Moment hierarchy for the spin-1/2 Heisenberg model on a modulated triangular lattice, J = (0.2, 0.6, 1, 1)

Spins 1/2 sit on an infinite triangular lattice with a periodic pattern of couplings. Its 2D cell has three sites (A, B1, B2), and A(1,0) is A shifted by (1,0) cells. Each cell's nine bonds form four symmetry classes:
class 1, J₁ = 0.2: A–A(1,0) (making chains)
class 2, J₂ = 0.6: B1–B1(1,0), B2–B2(1,0) (making chains)
class 3, J₃ = 1: A–B1, A–B1(−1,0), A–B2, A–B2(1,0) (making one-dimensional strands)
class 4, J₄ = 1: B1–B2(0,1), B1–B2(1,1) (making chains)
H = Σ J Sᵢ·Sⱼ counts each bond once, with ħ = 1. Bound the ground-state energy per site, e.

Bounds and proved ranges are rounded outwards (lower ends down, upper ends up), and a tiny safety margin can shift even round values. Gaps and percentages come from the printed numbers.

Let c₁, c₂, c₃, c₄ be the means of ⟨S·S⟩ over each class. Then e = (1/15)c₁ + 0.4 c₂ + (4/3)c₃ + (2/3)c₄. Squares give a first bound. Their four-spin terms cancel by S×S = iS, and an unbonded pair is given its extreme S·S.
Let S be A's spin, and L₁ the sum over A(1,0), A(−1,0) and L₃ the sum over B1, B1(−1,0), B2, B2(1,0). For U = −2.76 S − 0.5 L₃ + iS×(0.01 L₁ + L₃) and V = 1.38 + S·(0.01 L₁ + L₃),
  0 ≤ U†·U + V² = 7.6176 + 0.0827 S·L₁ + 9.04 S·L₃ + 0.000075 L₁² + 0.015 L₁·L₃ + L₃².
On average S·L₁ = 2c₁, S·L₃ = 4c₃, L₁² ≤ 2, L₁·L₃ ≤ 1 + 4c₃ and L₃² ≤ 5 + 4c₂, so 0.1654 c₁ + 4c₂ + 36.22 c₃ ≥ −12.63275.
Let S be B1's spin, and L₂ the sum over B1(1,0), B1(−1,0), L₃ the sum over A, A(1,0) and L₄ the sum over B2(0,1), B2(1,1). For U = −2.72 S − 0.18 L₂ − 0.48 L₃ − 0.5 L₄ + iS×(0.36 L₂ + 0.96 L₃ + L₄) and V = 1.36 + S·(0.36 L₂ + 0.96 L₃ + L₄),
  0 ≤ U†·U + V² = 7.3984 + 3.6576 S·L₂ + 8.6016 S·L₃ + 8.88 S·L₄ + 0.1296 L₂² + 0.6912 L₂·L₃ + 0.72 L₂·L₄ + 0.9216 L₃² + 1.92 L₃·L₄ + L₄².
On average S·L₂ = 2c₂, S·L₃ = 2c₃, S·L₄ = 2c₄, L₂² ≤ 2, L₂·L₃ ≤ 0.5 + 2c₃, L₂·L₄ ≤ 0.5 + 2c₄, L₃² = 1.5 + 2c₁, L₃·L₄ ≤ 1 and L₄² = 1.5 + 2c₂, so 1.8432 c₁ + 9.3152 c₂ + 18.5856 c₃ + 19.2 c₄ ≥ −13.1656.
Multiplying by 0.019 and 0.03472 and adding gives e ≥ −0.69714 + R, with the remainder R = −0.00048 c₁ + 0.00058 c₂ − 0.00014 c₃ + 0.00005 c₄ (rounded away from zero). Since c₁ ≤ 1/4, c₂ ≥ −3/4, c₃ ≤ 1/4 and c₄ ≥ −3/4, R ≥ −0.00063. So e ≥ −0.6978.

Any state bounds e from above. These repeat a unit along the given cell vectors, perhaps with commuting or disjoint gates on top, so that interval arithmetic can evaluate them on the infinite lattice.
optimized unit | repeated by | e ≤
six unentangled spins | (1,0) (1,−2) | −0.3833
six spins with 18 commuting gates exp(−iθSᶻSᶻ), one a bond, in local axes | (1,0) (1,−2) | −0.5407
one 16-site and one 8-site cluster | (4,0) (2,−2) | −0.5316
one 16-site and one 8-site cluster joined by five 4-site gates | (4,0) (2,−2) | −0.5716

The matrix ⟨P†Q⟩ over any list of operators is positive semidefinite in every state. A ground state averaged over symmetries keeps its energy, so entries can be equated under translations and 4 point operations, and many vanish or coincide by spin symmetries and time reversal. Optimizing over the remaining entries, or moments, is a semidefinite program, whose dual certificate is verified in interval arithmetic. Lists are centred on A and B1, with 1 included, and reach is the sum of an operator's sites' distances from the centre, in bonds. For example, with A, A(1,0), B1 as sites 0 to 2, the matrix's real part, summed over components, includes
P \ Q | S₀ | S₁ | S₂ | iS₀×S₁ | iS₀×S₂
S₀ | 3/4 | c₁ | c₃ | −c₁ | −c₃
S₁ | c₁ | 3/4 | c₃ | c₁ | 0
S₂ | c₃ | c₃ | 3/4 | 0 | c₃
iS₀×S₁ | −c₁ | c₁ | 0 | 3/8 − (1/2)c₁ | (1/2)c₃
iS₀×S₂ | −c₃ | 0 | c₃ | (1/2)c₃ | 3/8 − (1/2)c₃

rung | operators added (how many at each centre) | moments | e ≥ | relative gap to −0.5716 | uncertified c₁, c₂, c₃, c₄ | seconds
1 | Sᵢ to reach 1 (7+7) | 12 | −1.1501 | 101% | 0.750, 0.750, −0.750, −0.750 | <0.1
2 | Sᵢ to reach 3 (37+37) | 72 | −1.1501 | 101% | 0.750, 0.750, −0.750, −0.750 | <0.1
3 | Sᵢ·Sⱼ on bonds to reach 3 (30+30) | 176 | −0.7502 | 31% | 0.020, 0.008, −0.377, −0.379 | <0.1
4 | Sᵢ×Sⱼ on bonds to reach 4 (42+42) | 486 | −0.6276 | 9.8% | 0.151, 0.126, −0.344, −0.344 | 0.2
5 | rank-2 SᵢSⱼ on bonds to reach 3 (30+30) | 486 | −0.6276 | 9.8% | 0.151, 0.126, −0.344, −0.344 | 0.2
6 | products of spins two steps apart to reach 2 (63+63) | 1073 | −0.6207 | 8.6% | 0.146, 0.122, −0.340, −0.340 | 0.9
7 | three-spin products to reach 2 (60+60) | 1332 | −0.6139 | 7.4% | 0.157, 0.139, −0.339, −0.343 | 2
8 | Sᵢ·Sⱼ on bonds to reach 4 (42+42); Sᵢ×Sⱼ on bonds to reach 6 (90+90); rank-2 SᵢSⱼ on bonds to reach 4 (42+42); products of spins two steps apart to reach 3 (135+135); three-spin products to reach 3 (156+156) | 4294 | −0.6051 | 5.9% | 0.163, 0.148, −0.336, −0.341 | 34
Rank 2 is the symmetric traceless part of the tensor product, and pairs two steps apart get all three products. Three-spin products live on connected triples, as Sᵢ(Sⱼ·Sₖ) and Sᵢ·(Sⱼ×Sₖ). The levels of a four-arm star require 4c₃ ≥ −1.5, but rungs 1, 2 and 3 have −3.000, −3.000 and −1.508. Rung 4 has −1.376.

Starting from rung 7's −0.6139, each group of operators is either dropped or extended by one shell, and the extensions' gains were used to choose rung 8:
operators | e ≥ if dropped | next reach (how many) | moments | e ≥ if extended
Sᵢ | −0.6261 | 4 (61+61) | 1993 | −0.6127
Sᵢ·Sⱼ on bonds | −0.6142 | 4 (42+42) | 1459 | −0.6138
Sᵢ×Sⱼ on bonds | −0.6238 | 5 (72+72) | 1953 | −0.6094
rank-2 SᵢSⱼ on bonds | −0.6139 | 4 (42+42) | 1459 | −0.6139
products of spins two steps apart | −0.6193 | 3 (135+135) | 2143 | −0.6124
three-spin products | −0.6207 | 3 (156+156) | 2271 | −0.6085
Dropping Sᵢ costs most, 0.0122 or 29% of that rung's gap. Of the extensions that were run, that of three-spin products gains most, 0.0054 or 13% of that rung's gap. Adding Sᵢ·Sⱼ on bonds gained 0.3999 at first, but only 0.0003 of that is lost by dropping them now.

Rung 8 raises the −0.6978 worked out above to −0.6051, with a separate certificate that isn't printed. So −0.6051 ≤ e ≤ −0.5716, which is 0.1883 to 0.2218 below the unentangled state's −0.3833. Diagonalizing 18 sites with periods (3,0) (1,−2) gives an uncertified −0.6001. Minimizing and maximizing a mean under rung 7 and e ≤ −0.5716 bounds it too.
symmetry-averaged mean | rung 8, uncertified | best trial state | proved range
c₁ | 0.163 | 0.184 | −0.061 to 0.243
c₂ | 0.148 | 0.179 | −0.077 to 0.236
c₃ | −0.336 | −0.325 | not run
c₄ | −0.341 | −0.333 | −0.406 to −0.237
S·S on A–B1(1,0) (2 steps) | −0.096 | not run | −0.255 to 0.151
S·S on A–B1(0,−1) (2 steps) | 0.203 | not run | ≥ 0.048
S·S on A–A(0,1) (3 steps) | −0.171 | not run | −0.364 to 0.117
S·S on A–B1(2,0) (3 steps) | −0.086 | not run | not run
S·S on A–B1(−1,1) (4 steps) | 0.167 | not run | not run

At other values of J₄, rung 7 and a state with commuting gates, its repeating unit and angles chosen afresh for each row, give these bounds, beside the rung's uncertified means:
J₄ | e ≥ | e ≤ | relative gap | c₁ | c₂ | c₃ | c₄ | S·S on A–B1(1,0)
0.25 | −0.4543 | −0.3892 | 17% | 0.08 | 0.02 | −0.32 | −0.28 | 0.04
0.5 | −0.5040 | −0.4404 | 14% | 0.11 | 0.09 | −0.33 | −0.31 | −0.02
0.75 | −0.5577 | −0.4884 | 14% | 0.14 | 0.12 | −0.34 | −0.33 | −0.05
1.25 | −0.6718 | −0.5959 | 13% | 0.17 | 0.15 | −0.34 | −0.35 | −0.10
1.5 | −0.7312 | −0.6198 | 18% | 0.18 | 0.16 | −0.33 | −0.36 | −0.12
2 | −0.8541 | −0.7728 | 11% | 0.20 | 0.17 | −0.32 | −0.38 | −0.14